Bounds on ground-state correlations in the Hubbard model on the stub chain at n = 1/3

Spin-½ electrons move on an infinite one-dimensional lattice with sites A, B and C in each cell. Each cell's bonds, with the far end's cell offset in brackets, are of two types:
  α (backbone): A–B, B–A(1)
  β (stubs): A–C
Coordination numbers are 3 for A, 2 for B, and 1 for C.

  H = −Σ_bonds t T_ij + Σ_sites U d_i,

with T_ij = Σ_σ (c†_iσ c_jσ + h.c.), n_i = n_i↑ + n_i↓ and d_i = n_i↑ n_i↓. Here t = 1 and U = 5. There are n = 1/3 electrons per site, or 1 per cell, and e is the ground-state energy per site. What can be proved about ⟨d(B0)⟩ and ⟨S(A0)·S(C0)⟩, with S_i the spin at i, and about other local means, in any ground state averaged over the translations and point symmetries of H? Sites are named by position, so B1 is site B of cell 1.

Bounds and proved ranges are rounded outwards (lower ends down, upper ends up). Percentages and ratios come from the printed numbers.

Averaging also over spin rotations changes none of the means bounded here. The state's expectation values (moments) have the given density, and obey four more kinds of constraint. Minimizing and maximizing a mean over all symmetric moments that do so is a semidefinite program, whose dual certifies the range.

Positivity: ⟨O†O⟩ ≥ 0 for every O on one bond, and for all linear combinations of the following. Operators are taken from windows: those of radius 0 to 4, counted in bonds, around the site C0 hold 1, 2, 4, 6 and 10 sites. The largest supplies c_i; b_i. That of radius 2 supplies S_i; {n_i, n_i²}; c_i c_i; c†_i c_j; c_i c_j; ñ_i c_j; S_i c_j; c†_i c_j c_j; S_i S_j; c†_i c_j c_k; S_i c_l. Here a pair i, j is a bond; a triple i, j, k is any three connected sites; l is two bonds from i; ñ_i = n_i − 1; b_iσ = (2n_i,−σ − 1)c_iσ. Adjoints and all spin components are included. Positivity is also imposed for all O on the sites A0 B0 C0, A0 B0 A1 and B0 A1 B1. These involve 535 moments and give e ≥ −0.6256.

Energy: a ground state lies below every trial state. Uncorrelated sites, filled at random so as to minimize just the on-site terms, have energy 0. A Hartree–Fock state in a doubled cell (local spins up to 0.24, hardly any net spin) gives e ≤ −0.5693. Matrix-product states of bond dimension 16, 40 and 100 give e ≤ −0.6050, −0.6059 and −0.6060. So the moments' energy is held below −0.6060.

Stationarity: ⟨[H, O]⟩ = 0 for every number-conserving O. A search among O of low degree gave 43 independent equations with no new moments, raising the bound to −0.6253. Of six simple examples, the three most violated without stationarity follow. We write P_ij = c†_i↑ c†_i↓ c_j↓ c_j↑ + h.c., X_ij = Σ_σ (c†_iσ c_jσ + h.c.) n_i,−σ, Y_ij = Σ_σ (c†_iσ c_jσ + h.c.)(n_i,−σ − n_j,−σ)², S_ij = ½ c†_i σ c_j + h.c. (σ being the Pauli matrices) and R_kij = c†_k↑ c†_k↓ (c_i↓ c_j↑ + c_j↓ c_i↑) + h.c.
O = Σ_σ c†_iσ c_jσ − h.c., with i = B1, j = A1, gives after merging equivalent terms
  −2⟨n(A1)⟩ + 2⟨n(B1)⟩ − 5⟨X(A1,B1)⟩ + 5⟨X(B1,A1)⟩ + ⟨T(B1,C1)⟩ − ⟨T(A1,A2)⟩ + ⟨T(B0,B1)⟩ = 0.
From the best trial state's unrounded means these terms are about −0.966, 0.689, −0.381, 0.326, 0.395, −0.469 and 0.406, which cancel to three decimals. Without stationarity, the moments found at the lowest and highest ⟨d(B0)⟩ make it −0.33 and 0.53.
O = Σ_σ n_i,−σ c†_iσ c_jσ − h.c., with i = B1, j = A1, gives after merging equivalent terms
  4⟨d(B1)⟩ − ⟨n(A1) n(B1)⟩ + 4⟨S(A1)·S(B1)⟩ + 2⟨P(A1,B1)⟩ − 2.5⟨X(A1,B1)⟩ + 2.5⟨X(B1,A1)⟩ + 2.5⟨Y(A1,B1)⟩ + ⟨X(B1,C1)⟩ + ⟨X(B0,B1)⟩ − 0.5⟨n(B1) T(A1,A2)⟩ + 2⟨S(B1)·S(A1,A2)⟩ + ⟨R(B1,A1,A2)⟩ = 0.
From the best trial state's unrounded means these terms are about 0.03, −0.10, −0.20, 0.03, −0.19, 0.16, 0.35, 0.04, 0.04, −0.04, −0.21 and 0.09, which cancel to two decimals. Without stationarity, the moments found at the lowest and highest ⟨d(B0)⟩ make it −0.33 and 0.52.
O = Σ_σ c†_iσ c_jσ − h.c., with i = C0, j = A0, gives after merging equivalent terms
  −2⟨n(A0)⟩ + 2⟨n(C0)⟩ − 5⟨X(A0,C0)⟩ + 5⟨X(C0,A0)⟩ + 2⟨T(B0,C0)⟩ = 0.
From the best trial state's unrounded means these terms are about −0.966, 0.345, −0.218, 0.049 and 0.790, which cancel to three decimals. Without stationarity, the moments found at the lowest and highest ⟨d(B0)⟩ make it 0.02 and 0.0008.

Stability: the state is a ground state of H − μN for some chemical potential μ, so ⟨O†[H − μN, O]⟩ ≥ 0. This is imposed for linear combinations of one-site operators from the window of radius 2. Since μ is unknown, they have to conserve N. For Hermitian O it is the sum rule ⟨[O, [H, O]]⟩ ≥ 0:
  O = d(B0) gives 2⟨X(B0,A0)⟩ ≥ 0;
  O = n(B0) gives 2⟨T(A0,B0)⟩ ≥ 0.

The table has the proved ranges as constraints are added, and then as some are weakened again.
constraints | ⟨d(B0)⟩ | ⟨S(A0)·S(C0)⟩ | seconds
single bonds and energy | 0.0000 to 0.0607 | −0.1436 to 0.0390 | 0.1
positivity and energy | 0.0000 to 0.0270 | −0.0579 to 0.0047 | 3
+ stationarity | 0.0018 to 0.0143 | −0.0362 to −0.0002 | 3
+ stability | 0.0018 to 0.0143 | −0.0362 to −0.0002 | 3
all four, with the mean-field ceiling −0.5693 | 0.0000 to 0.0269 | −0.0688 to 0.0135 | 3
no energy ceiling | 0.0000 to 0.2970 | −0.2512 to 0.1046 | 3
no energy ceiling and no stability | 0.0000 to 0.4347 | −0.2512 to 0.1048 | 3
For ⟨d(B0)⟩, stationarity narrows the range by 54%. With no ceiling it is 24 times as wide, and there stability cuts 32% of the range. For ⟨S(A0)·S(C0)⟩, stationarity narrows the range by 42%. With no ceiling it is 9.9 times as wide.

With all constraints, the proved ranges are these, beside uncertified values.
mean | bonds apart | proved range | best trial state | mean field
⟨n(B0)⟩ | 0 | 0.309 to 0.421 | 0.345 | 0.270
⟨n(C0)⟩ | 0 | 0.132 to 0.191 | 0.172 | 0.207
⟨n(A0)⟩ | 0 | 0.439 to 0.510 | 0.483 | 0.523
⟨d(B0)⟩ | 0 | 0.0018 to 0.0143 | 0.0077 | 0.0183
⟨d(A0)⟩ | 0 | 0.004 to 0.020 | 0.012 | 0.012
⟨d(C0)⟩ | 0 | 0.0001 to 0.0073 | 0.0006 | 0.0007
⟨T(A0,B0)⟩ | 1 | 0.642 to 0.733 | 0.677 | 0.604
⟨T(A0,C0)⟩ | 1 | 0.464 to 0.602 | 0.563 | 0.655
⟨T(B0,C0)⟩ | 2 | 0.334 to 0.436 | 0.395 | 0.362
⟨T(B0,B1)⟩ | 2 | 0.238 to 0.528 | 0.406 | 0.321
⟨S(A0)·S(C0)⟩ | 1 | −0.0362 to −0.0002 | −0.0153 | −0.0045
⟨S(A0)·S(B0)⟩ | 1 | −0.080 to −0.008 | −0.051 | −0.028
⟨S(B0)·S(C0)⟩ | 2 | −0.039 to 0.003 | −0.020 | −0.010
⟨n(A0) n(C0)⟩ | 1 | 0.005 to 0.050 | 0.022 | 0.007
⟨n(A0) n(B0)⟩ | 1 | 0.064 to 0.126 | 0.098 | 0.073
⟨n(B0) n(B1)⟩ | 2 | 0.034 to 0.197 | 0.103 | 0.055

The sign of the spin correlation is antiferromagnetic for ⟨S(A0)·S(C0)⟩ and ⟨S(A0)·S(B0)⟩, and left open for ⟨S(B0)·S(C0)⟩. The ranges prove, for instance, ⟨n(B0)⟩ > ⟨n(C0)⟩, ⟨n(A0)⟩ > ⟨n(B0)⟩, ⟨n(A0)⟩ > ⟨n(C0)⟩ and ⟨T(A0,B0)⟩ > ⟨T(A0,C0)⟩. They exclude the mean-field value of ⟨n(B0)⟩, ⟨n(C0)⟩, ⟨n(A0)⟩, ⟨d(B0)⟩, ⟨T(A0,B0)⟩ and ⟨T(A0,C0)⟩. The energy itself is known to 3.2% of the 0.6060 gained over the uncorrelated sites: −0.6253 ≤ e ≤ −0.6060.